Casimir bounds for a Heisenberg magnet on a triangle with three tails

Site i has spin sᵢ and spin vector Sᵢ (ħ = 1). Enclose the lowest eigenvalue E₀ of
  (a) H = 2S₁·S₂ + 2S₁·S₃ + S₁·S₄ + 2S₂·S₃ + S₂·S₅ + S₃·S₆, with all spins 1/2
  (b) H = 3S₁·S₂ + 2S₁·S₃ + S₁·S₄ + 2S₂·S₃ + 2S₂·S₅ + 3S₃·S₆, with all spins 1/2

Bounds are rounded outwards (lower ones down, upper ones up). Percentages come from the rounded numbers as printed.

(a) Giving each term its own lowest eigenvalue, E₀ ≥ −27/4. Larger blocks can do better, and the addition of angular momenta solves some of them.

If the spins of two groups of sites add up to p ≥ q, the scalar product of their spin vectors is at least −q(p + 1). Allowing stars (a site with some of its neighbours), write H as the sum of the left sides in
  S₁·(S₂ + S₃ + S₄) ≥ −(1/2)·(5/2) = −5/4
  S₂·(S₁ + S₃ + S₅) ≥ −5/4
  S₃·(S₁ + S₂ + S₆) ≥ −5/4
The shared terms add up: 1 + 1 = 2 for S₁·S₂, S₁·S₃, S₂·S₃. So E₀ ≥ −15/4 = −3.75. Allowing fully connected groups gains nothing.

For an upper bound, take 3a + 4b + 3c + 3d, where a = (1,2)(3,6)(4,5), b = (1,4)(2,5)(3,6), c = (1,3)(2,5)(4,6), d = (1,4)(2,3)(5,6) are products of singlets (↑↓ − ↓↑)/√2. Between two of them, Sᵢ·Sⱼ is −3/4 or 3/4 times the overlap if their bonds link i to j in an odd or even number of steps, and otherwise 0. So
  ⟨a|H|a⟩ = (3/4)(−2 − 1) = −9/4
  ⟨a|b⟩ = 1/2, ⟨a|H|b⟩ = (3/8)(−2 − 1 − 1 − 1) = −15/8
  ⟨a|c⟩ = 1/4, ⟨a|H|c⟩ = (3/16)(−2 − 2 − 1 + 2 − 1 − 1) = −15/16
  ⟨a|d⟩ = 1/4, ⟨a|H|d⟩ = (3/16)(−2 + 2 − 1 − 2 − 1 − 1) = −15/16
  ⟨b|H|b⟩ = (3/4)(−1 − 1 − 1) = −9/4
  ⟨b|c⟩ = 1/2, ⟨b|H|c⟩ = (3/8)(−2 − 1 − 1 − 1) = −15/8
  ⟨b|d⟩ = 1/2, ⟨b|H|d⟩ = (3/8)(−1 − 2 − 1 − 1) = −15/8
  ⟨c|H|c⟩ = (3/4)(−2 − 1) = −9/4
  ⟨c|d⟩ = 1/4, ⟨c|H|d⟩ = (3/16)(2 − 2 − 1 − 2 − 1 − 1) = −15/16
  ⟨d|H|d⟩ = (3/4)(−1 − 2) = −9/4
and ⟨H⟩ = [9·(−9/4) + 24·(−15/8) + 18·(−15/16) + 18·(−15/16) + 16·(−9/4) + 24·(−15/8) + 24·(−15/8) + 9·(−9/4) + 18·(−15/16) + 9·(−9/4)]/[9 + 24·(1/2) + 18·(1/4) + 18·(1/4) + 16 + 24·(1/2) + 24·(1/2) + 9 + 18·(1/4) + 9] = −2259/740 ≤ −3.0527.

Hence −3.75 ≤ E₀ ≤ −3.0527, a gap of 23% of the trial energy's depth below the spectrum's mean (at 0). Numerically (uncertified) E₀ ≈ −3.0528, so the lower bound has over 99% of the slack.

(b) Term by term, E₀ ≥ −39/4.

Allowing stars, write H as the sum of the left sides in
  2S₃·S₆ ≥ −2·(1/2)·(3/2) = −3/2
  S₁·(S₂ + S₃ + S₄) ≥ −5/4
  2S₂·(S₁ + S₃ + S₅) ≥ −2·(1/2)·(5/2) = −5/2
  S₃·(S₁ + S₆) ≥ −(1/2)·2 = −1
Here 2 + 1 = 3 for S₃·S₆; 1 + 2 = 3 for S₁·S₂; 1 + 1 = 2 for S₁·S₃. So E₀ ≥ −25/4 = −6.25. Allowing fully connected groups gains nothing.

For an upper bound, take the state with
  S₁ + S₅ (spin 1) and S₂ + S₄ (spin 1) coupled to spin 0, with scalar product −2
  the singlet S₃·S₆ = −3/4
In a group of sites at its largest spin p, Sᵢ acts as sᵢ/p times the group's spin, and an inner bond gives sᵢsⱼ. A bond between separate factors of the state gives ⟨Sᵢᶻ⟩⟨Sⱼᶻ⟩. This gives ⟨H⟩ = 3·(−1/2) − 1/2 + 2·(−1/2) + 3·(−3/4) = −21/4 = −5.25.

Hence −6.25 ≤ E₀ ≤ −5.25, a gap of 19% of the trial energy's depth below the spectrum's mean (at 0). Numerically E₀ ≈ −5.3597, so the lower bound has 89% of the slack.